Raising a lower bound one Pauli string at a time: one C=S bond and one lone pair of the cation [CH2+]SN with its C–S bond stretched to 1.85 Å

The cation CH₄NS⁺ (SMILES [CH2+]SN), with its C–S bond stretched from 1.61 to 1.85 Å. We keep 6 electrons in 5 localized RHF/cc-pVDZ orbitals, and freeze the other 26. Filled in the mean field: 1 = σ(C–S), 2 = π(C–S), 3 = p(N). Empty: 4 = π*(C–S), 5 = σ*(C–S).

We keep only the states in which each of the orbital pairs (1, 5) and (2, 4) holds one up and one down electron. Orbital 3 stays full. Each electron is then a qubit, which is 0 in the first orbital of its pair and 1 in the second. Qubits 1 and 2 are the pairs' up electrons, and 3 and 4 their down electrons. Leaving out states can only raise the energy, so a lower bound for these qubits is not one for the whole active space. In Pauli strings, with rounded coefficients in millihartree and without its constant or any very small terms, H is defined as the average of this sum and its image under the exchange of qubits 1 ↔ 3 and 2 ↔ 4:
166 X1 − 681 Z1 + 106 X2 − 288 Z2 + 136 X1X2 − 67 X1Z2 − 12 Y1Y2 − 7 Z1X2 − 3 Z1Z2 + 130 X1X3 − 8 X1Z3 + 16 Z1Z3 + 179 X1X4 − 91 X1Z4 + 11 Z1Z4 + 104 X2X4 − 101 X2Z4 + 29 Z2Z4

E₀ is the lowest eigenvalue of this H. Its energy is linear in the moments, the expectation values of Pauli strings. As H is real, we can take the state to be real, so that strings with an odd number of Y's have moment zero. We also average the state over the exchange, so that a string and its image have the same moment. Minimizing ⟨H⟩ over all values of the moments that meet a chosen set of necessary conditions is a semidefinite program, and gives a lower bound (the moment or sum-of-squares hierarchy, or bootstrap).

The conditions that we impose are:
- Box bounds: every moment is within ±1.
- The square O†O has ⟨O†O⟩ ≥ 0 for every real combination O of the operators in a chosen basis, so that their moment matrix ⟨A†B⟩ is positive semidefinite. The basis can hold 1 and any string on one or two qubits, times i if it has an odd number of Y's. Products follow from X² = Y² = Z² = 1, XY = iZ, YZ = iX and ZX = iY. A moment enters the program when it first appears in H or in a condition, so a larger basis can bring new unknowns. So we test a candidate on the known part of its matrix, leaving out the operators whose products with it are new moments.

This H is small enough to diagonalize, so we do that first. To make a trial state, we take the main kets of the exact lowest state, and optimize and round their amplitudes. This trial state, which we don't normalize, gives an upper bound. Its kets give the qubits in order, with Z = 1 on 0 and Z = −1 on 1.
ψ = 200|0000⟩ − 36|0101⟩ − 16|1010⟩ − 16|0110⟩ − 16|1001⟩ + 15|0100⟩ + 15|0001⟩ − 9|1100⟩ − 9|0011⟩ + 5|1111⟩ + 4|1101⟩ + 4|0111⟩ − 3|1000⟩ − 3|0010⟩
Its energy is U ≈ −966.347, and its correlation energy, counted from its first ket, is 50. By the gap we mean U minus the lower bound, and by a gain or loss a rise or fall of the lower bound. We also use E₀ to judge our progress and decide when to stop.

We start with these operators in the basis:
Basis: 1, X1, iY1, Z1, X2, iY2, Z2, X3, iY3, Z3, X4, iY4, Z4
The bound is then −976.04.

At each step we look for single operators or small groups that would rule out the current minimizer, and shortlist them, mainly by cheap estimates that use ψ. We try each candidate by solving again, and keep the one that raises the bound most per operator. Those that we show or work through are picked afterwards: the winner, and a sample that favours large gains and violations. Choices are made before rounding, and ties or very near ties are broken arbitrarily. Gains, losses and computed bounds follow from the rounded gaps, so a very small gain or loss shows as zero. Moments, matrix entries, weights and other diagnostics are each rounded from unrounded values, so they can disagree in the last digits, or show as zero when small. Numbers are computed in floating point unless they are called proved. Proved bounds are rounded outwards, and the windows between them come from the printed numbers, as do percentages. By the minimizer we mean the optimal moments, taken near their analytic centre if they aren't unique.

The dual solution is a certificate: it writes ⟨H⟩ as the bound plus nonnegative terms, such as weighted squares. A term's slack is its value in ψ, so the slacks add up to the gap and show where the bound, or ψ, falls short. In a tight certificate, an operator's square can therefore have a large weight only if the operator nearly annihilates ψ. A certificate's split into squares isn't unique, so squares that we quote in different places can come from different splits. If a square averages to −v at the minimizer, forcing it up to zero should raise the bound by about kv²/2, where k is its stiffness. A new operator often gains more than that, since it allows other squares too. One extra solve gives the stiffness of every square: 1/k = gᵀ(∇²Φ)⁻¹g, where g is the gradient of that average with respect to the independent moments, and Φ = −μ Σ log det is the interior-point solver's barrier, summed over the blocks and scalar inequalities, at the central path's point with μ = gap/200.

Step 1. The gap is 9.69. We try 51 candidates, and show 13.
(a) The minimizer has ⟨Z2Z4⟩ = 0.53 (0.95 in ψ), ⟨Z2⟩ = 0.87, ⟨X2X4⟩ = −0.43 and ⟨Y2Y4⟩ = 0.46. For O = Z2 + Z4 + 0.8 iX2Y4 − 1.5,
⟨O†O⟩ = 4.89 + 2⟨Z2Z4⟩ − 1.6⟨Y2Y4⟩ − 6⟨Z2⟩ + 1.6⟨X2X4⟩ = 4.89 + 1.06 − 0.74 − 5.22 − 0.69 = −0.70, against 0.23 in ψ.
Adding iX2Y4 would bring in the new moments ⟨Y1X2Y4⟩ and ⟨Y1Y2X4⟩, and give the enlarged matrix the lowest eigenvalue −0.22, whose eigenvector's square has stiffness 310, which suggests a gain of 7.5. It gains 6.75.
(b) The minimizer has ⟨Z1Z2⟩ = 0.97 (0.89 in ψ). For O = Z4 − 0.9 Z3 + 0.4 iY2X4,
⟨O†O⟩ = 1.97 − 1.8⟨Z1Z2⟩ − 0.8⟨Y2Y4⟩ = 1.970 − 1.746 − 0.368 = −0.144, against 0.072 in ψ.
Adding iY2X4 would bring in the new moments ⟨Y1X2Y4⟩ and ⟨Y1Y2X4⟩, and give eigenvalue −0.22 and stiffness 310, so we expect 7.5. It gains 6.75.
Gains from other candidates: iY1Z3 → 2.93; Z1X3 → 2.39; iY1Z4 → 2.84; X2X3 → 0.50; iY2Z3 → 2.67; Z2Z3 → 1.91; X2Z4 → 5.73; Y2Y4 and Z2Z4 → 6.34; iY2Z4 → 5.88; iZ2Y4 → 5.88; Z2Z4 → 3.05.
We keep iX2Y4. The new certificate has iX2Y4 in the square of X4 + 0.92 X2 − 0.33 iX2Y4 + 0.96 + …, with weight 50.

Step 2. The gap is 2.940. We try 50 candidates, and show 7.
Terms with most slack, taking at most one from each block: the square of Z3 − 0.9 X3 + 0.86 Z1 − 2.48 + … with weight 9.4 has 1.6.
The minimizer has ⟨Z1Z3⟩ = 0.86 (0.97 in ψ), ⟨Z1⟩ = 0.962 and ⟨Y1Y3⟩ = 0.20. For O = iY1 + 0.5 X1 − 0.5 iY1Z3 − 0.2 iY3,
⟨O†O⟩ = 1.54 − 2⟨Z1⟩ − 0.4⟨Y1Y3⟩ + 0.5⟨Z1Z3⟩ = 1.540 − 1.924 − 0.080 + 0.430 = −0.034, against 0.014 in ψ.
Adding iY1Z3 would bring in the new moments ⟨Y1Y2Z3⟩, ⟨Z1Y2Y3⟩ and ⟨Y1X2Z3Y4⟩, and give eigenvalue −0.033 and stiffness 7900, so we expect 4.3, except that a gain can't exceed the gap. It gains 2.066.
Gains from other candidates: X1Z3 → 1.675; Z1X3 and iZ1Y3 → 2.086; iZ1Y3 → 2.066; Z1Z3 → 1.158; Y1Y4 → 0.535; X2X3 → 0.265.
We keep iY1Z3.

Step 3. The gap is 0.874. We try 50 candidates, and show 10.
Terms with most slack: the square of X3 + 0.92 X2 + 0.88 X4 + 0.9 + … with weight 58 has 0.51.
add | lowest eigenvector of the enlarged matrix | eigenvalue −v | eigenvector's square in ψ | k | kv²/2 | gain
iZ1Y2 | 0.7 iY2 + 0.4 X2 − 0.3 iZ1Y2 + 0.3 X1 + … | −0.0092 | 0.0032 | 4400 | 0.19 | 0.120
Z1Z2 | 0.5 Z2 − 0.5 Z1Z2 + 0.5 Z1 − 0.5 + … | −0.015 | 0.011 | 760 | 0.086 | 0.041
iY1X4 | 0.6 Z4 + 0.5 Z1 + 0.2 iY1X4 − 0.4 + … | −0.022 | 0.014 | 2300 | 0.56 | 0.484
Y1Y4, Z1Z4 | 0.5 Z1 + 0.5 Z4 − 0.5 Z1Z4 − 0.5 + … | −0.058 | 0.0045 | 980 | 1.6 | 0.394
iY1Z4 | 0.6 iY1 + 0.5 X1 + 0.3 X4 − 0.3 iY1Z4 + … | −0.016 | 0.0067 | 5600 | 0.72 | 0.461
Z1Z4 | 0.5 Z4 + 0.5 Z1 − 0.5 Z1Z4 − 0.5 + … | −0.033 | 0.027 | 1300 | 0.71 | 0.126
X2X3 | 0.5 Z2 + 0.3 Z3 − 0.1 X2X3 − 0.8 + … | −0.011 | 0.011 | 9600 | 0.58 | 0.176
iX2Y3 | 0.6 Z2 + 0.5 Z3 + 0.2 iX2Y3 − 0.4 + … | −0.022 | 0.014 | 2200 | 0.53 | 0.574
Z2Z3 | 0.5 Z2 + 0.5 Z3 − 0.5 Z2Z3 − 0.5 + … | −0.033 | 0.027 | 1300 | 0.71 | 0.126
Z2X4 | 0.5 X2 + 0.5 iY4 + 0.4 iY2 + 0.3 Z2X4 + … | −0.0013 | 0.0010 | 8000 | 0.007 | 0.036
We keep iX2Y3.

Step 4. The gap is 0.300. We try 51 candidates, and show 8.
Terms with most slack: the square of X3 + 0.93 X4 − 0.82 Z2 + 0.89 + … with weight 65 has 0.17.
The minimizer has ⟨Y1Y2Z3⟩ = 0.083 (0.092 in ψ; coefficient 0 in ⟨H⟩), ⟨Z1⟩ = 0.969 and ⟨Y1Y2⟩ = 0.123. For O = iY1 − iY2 − iY1Z3 + iY2Z3,
⟨O†O⟩ = 4 − 4⟨Y1Y2⟩ − 4⟨Z1⟩ + 4⟨Y1Y2Z3⟩ = 4.000 − 0.492 − 3.876 + 0.332 = −0.036, against 0.0077 in ψ.
Adding iY2Z3 would bring in the new moment ⟨Z1Y2Y4⟩, and give eigenvalue −0.011 and stiffness 1100, so we expect 0.067. It gains 0.053.
Other candidates:
add | eigenvector | −v | in ψ | k | kv²/2 | gain
iX1Y2, iY1X2, Y1Y2 | 0.6 Z1 + 0.6 iX1Y2 − 0.3 Z3 − 0.3 Y1Y2 + … | −0.010 | 0.0011 | 1300 | 0.065 | 0.118
iY1Z2 | 0.5 X2 + 0.5 Z2 + 0.4 iY2 − 0.2 iY1Z2 + … | −0.0031 | 0.0075 | 1700 | 0.008 | 0.020
iZ1Y2 | 0.5 Z2 + 0.4 iY1Z3 + 0.4 X1 − 0.4 iZ1Y2 + … | −0.0089 | 0.0048 | 2500 | 0.10 | 0.060
iZ1Y3, iZ1Y4 | 0.6 iZ1Y3 − 0.5 iZ1Y4 + 0.4 iY4 − 0.4 iY3 + … | −0.010 | 0.0014 | 2100 | 0.11 | 0.091
iZ1Y4 | 0.4 X1 − 0.4 X3 − 0.4 iZ1Y4 − 0.4 iY3 + … | −0.0050 | 0.0045 | 3400 | 0.043 | 0.062
iX3Y4, Y3Y4 | 0.5 Z3 + 0.5 iX3Y4 − 0.5 Y3Y4 − 0.4 Z1 + … | −0.0072 | 0.0019 | 6200 | 0.16 | 0.115
iY3X4, iZ3Y4 | 0.4 Z2 − 0.4 iZ3Y4 + 0.3 Z4 − 0.5 + … | −0.0076 | 0.0038 | 1900 | 0.055 | 0.108
We keep iZ1Y4.

Step 5. The gap is 0.238. We try 40 candidates, and show 9.
add | eigenvector | −v | in ψ | k | kv²/2 | gain
iX1Y2, iY1X2 | 0.6 Z1 − 0.5 Z2 + 0.4 iX1Y2 − 0.4 iY1X2 + … | −0.0076 | 0.00080 | 2000 | 0.058 | 0.083
X1Z3 | 0.5 iY1 + 0.5 X1Z3 + 0.5 X1 + 0.5 iY1Z3 + … | −0.0033 | 0.00039 | 6400 | 0.035 | 0.023
Y1Y3 | 0.5 X2 − 0.4 Z3 − 0.09 Y1Y3 + 0.5 + … | −0.0024 | 0.0013 | 5500 | 0.016 | 0.037
iZ1Y3 | 0.5 iZ1Y3 + 0.5 X3 − 0.4 iY1Z3 − 0.3 X1 + … | −0.0034 | 0.0011 | 1400 | 0.008 | 0.029
Y1Y4 | 0.5 Z4 − 0.5 Z3 + 0.2 Y1Y4 − 0.4 + … | −0.0046 | 0.0018 | 3100 | 0.033 | 0.060
X2Z3 | 0.6 iY2 − 0.5 iY1 + 0.4 X2Z3 + 0.4 iY1Z3 + … | −0.0015 | 0.0021 | 4900 | 0.006 | 0.005
iY2Z3 | 0.5 iY1Z3 − 0.5 iY2Z3 + 0.4 X1 − 0.3 X2 + … | −0.0012 | 0.0030 | 7800 | 0.006 | 0.009
iZ2Y4 | 0.6 X2 + 0.4 iY2 − 0.2 iZ2Y4 + 0.4 + … | −0.00021 | 0.00057 | 93000 | 0.002 | 0.006
iX3Y4, iY3X4 | 0.5 Z3 − 0.5 iY3X4 + 0.5 iX3Y4 − 0.4 Z4 + … | −0.0084 | 0.0012 | 1800 | 0.064 | 0.102
We keep Y1Y4.

Step 6. The gap is 0.178. We try 40 candidates, and show 6.
Terms with most slack: the square of X3 + 0.87 iY3 + 0.45 X2 + 0.53 + … with weight 208 has 0.104.
add | eigenvector | −v | in ψ | k | kv²/2 | gain
Z1Z2 | 0.5 iY2 − 0.5 Z2 + 0.4 X2 − 0.2 Z1Z2 + … | −0.00031 | 0.00026 | 7200 | <0.001 | 0.001
X2X3 | 0.5 iX2Y3 + 0.4 X2X3 − 0.4 iZ1Y4 + 0.4 iY4 + … | −0.0051 | 0.0058 | 260 | 0.003 | 0.015
X2Z3 | 0.6 iY2 − 0.5 iY1 + 0.4 iY1Z3 + 0.4 X2Z3 + … | −0.0018 | 0.00082 | 1500 | 0.002 | 0.005
iY2X3 | 0.6 Z3 − 0.6 Z1 + 0.2 iY2X3 − 0.2 + … | −0.0019 | 0.0010 | 7900 | 0.014 | 0.020
iY2Z4 | 0.6 X3 + 0.6 iY3 − 0.4 iY2Z4 + 0.3 X4 + … | −0.0048 | 0.0017 | 940 | 0.011 | 0.041
iY3Z4 | 0.6 X2 + 0.6 iY2 − 0.3 Z1 − 0.2 iY3Z4 + … | −0.0027 | 0.0017 | 3000 | 0.011 | 0.054
We keep iY3Z4.

Step 7. The gap is 0.124. We try 42 candidates, and show 6.
Terms with most slack: the square of X3 + 0.86 iY3 + 0.6 X2 + 0.64 + … with weight 142 has 0.065.
add | eigenvector | −v | in ψ | k | kv²/2 | gain
iX1Y2 | 0.7 Z2 − 0.6 Z4 − 0.2 Z1 + 0.06 iX1Y2 + … | −0.0012 | 0.00050 | 35000 | 0.025 | 0.025
iY1Z2 | 0.5 Z4 − 0.4 Z3 − 0.1 iY1Z2 − 0.4 + … | −0.00028 | 0.00053 | 92000 | 0.004 | 0.007
Z1Z2 | 0.6 Z2 + 0.3 Z1Z2 + 0.3 iX2Y4 − 0.5 + … | −0.0028 | 0.0011 | 7300 | 0.029 | 0.027
iY2X4 | 0.5 Z4 + 0.5 iY2X4 − 0.4 iX2Y4 − 0.3 iY1Z3 + … | −0.0042 | 0.0025 | 690 | 0.006 | 0.023
iY2Z4 | 0.4 iY3 + 0.4 iY2Z4 − 0.3 Z4 − 0.3 X4 + … | −0.0020 | 0.00056 | 4200 | 0.008 | 0.031
iZ3Y4 | 0.4 iZ3Y4 + 0.4 X4 − 0.4 Z1 − 0.3 iY2 + … | −0.0030 | 0.00065 | 8800 | 0.040 | 0.045
We keep iZ3Y4. To see why iZ3Y4 and iZ1Y4 go together, note that iZ3Y4|0000⟩ = iZ1Y4|0000⟩. So this ket of ψ is annihilated by iZ3Y4 − iZ1Y4. Its square averages to 0.068 in ψ, against 1.0 for iZ3Y4 alone. The new certificate has iZ3Y4 in the square of Z2 + 0.94 iZ3Y4 − 0.92 X3 − 1.22 + …, with weight 7.4.

With 7 operators added, the bound is −966.426 and the gap is 0.079. We stop here, because little is left to gain in this way.

Putting every allowed operator into the basis would leave a gap of 0.019.

To see which of the first 6 choices still matter, we take each out of the final basis in turn:
operators | gain when added | loss if removed now
iX2Y4 | 6.75 | 4.86
iY1Z3 | 2.066 | 0.742
iX2Y3 | 0.574 | 0.050
iZ1Y4 | 0.062 | 0.070
Y1Y4 | 0.060 | 0.101
iY3Z4 | 0.054 | 0.046

A cheaper search takes the candidate with the highest score per operator at each step, without trying the others. Let −v be the lowest eigenvalue that the candidate's block would have at the minimizer, and s the average in ψ of that eigenvector's square. From the same start, each score picks up to 7 operators, and stops sooner if it finds no candidate that fits. These are its picks, and the gap after each:
By the violation v: iX2Y4 → 2.940; Z1Z3 → 1.782; Z1Z4 → 1.635; X1X3 → 1.093; iX1Y4 → 0.719; Y2Y4 → 0.629; iY1X3 → 0.563.
By the relative violation v/(v + s): iX2Y4 → 2.940; iY1Z3 → 0.874; iY2Z3 → 0.520; X1Z3 → 0.487; X2X4 → 0.450; iY1X3 → 0.365; iZ2Y4 → 0.260.
By their product v²/(v + s): iX2Y4 → 2.940; X1Z3 and iY1Z3 → 0.854; X1Z4 and iY1Z4 → 0.373; X2X4 → 0.326; iX1Y3 → 0.255.
By the estimate kv²/2, capped at gap × v/(v + s): Y2Y4 → 3.64; iY1Z3 → 1.416; Y1Y4 → 0.821; Z2X4 → 0.584; Z1Z4 → 0.441; iZ2Y4 → 0.356; iZ2Y3 → 0.239.
The search above left 0.079 after 7 operators.

The sum-of-squares certificate for the conditions that we chose, rounded to rational numbers and verified in exact arithmetic, proves E₀ ≥ −966.427. These are some of its main squares:
weight | operator | slack
263 | X3 + 0.92 iY3 + 0.31 X2 + 0.26 iY1 + … | 0.021
69 | iY1 + 0.87 X1 − 0.2 iY4 + 0.18 Z2 + … | 0.007
37 | X2 + 0.85 iY2 + 0.7 X4 + 1.09 + … | 0.032
13 | Z2 − 0.56 Z1 − 0.44 iY4 − 0.4 + … | 0.015
8.1 | X4 + 0.77 iZ3Y4 + 0.57 iY4 + 0.5 Z4 + … | 0.004
Note that X3|0000⟩ = −iY3|0000⟩. So this ket of ψ is annihilated by X3 + iY3. Its square averages to 0.060 in ψ, against 1.0 for X3 alone.
Note that iY1|0000⟩ = −X1|0000⟩. So this ket of ψ is annihilated by iY1 + X1. Its square averages to 0.060 in ψ, against 1.0 for iY1 alone.
Note that X2|0000⟩ = −iY2|0000⟩. So this ket of ψ is annihilated by X2 + iY2. Its square averages to 0.18 in ψ, against 1.0 for X2 alone.

With the trial state, we have proved −966.427 ≤ E₀ ≤ −966.347, a window of 0.080, or 0.16% of ψ's correlation energy. Our earlier diagonalization gave E₀ ≈ −966.366, so the lower bound is off by 0.061 and the upper by 0.019.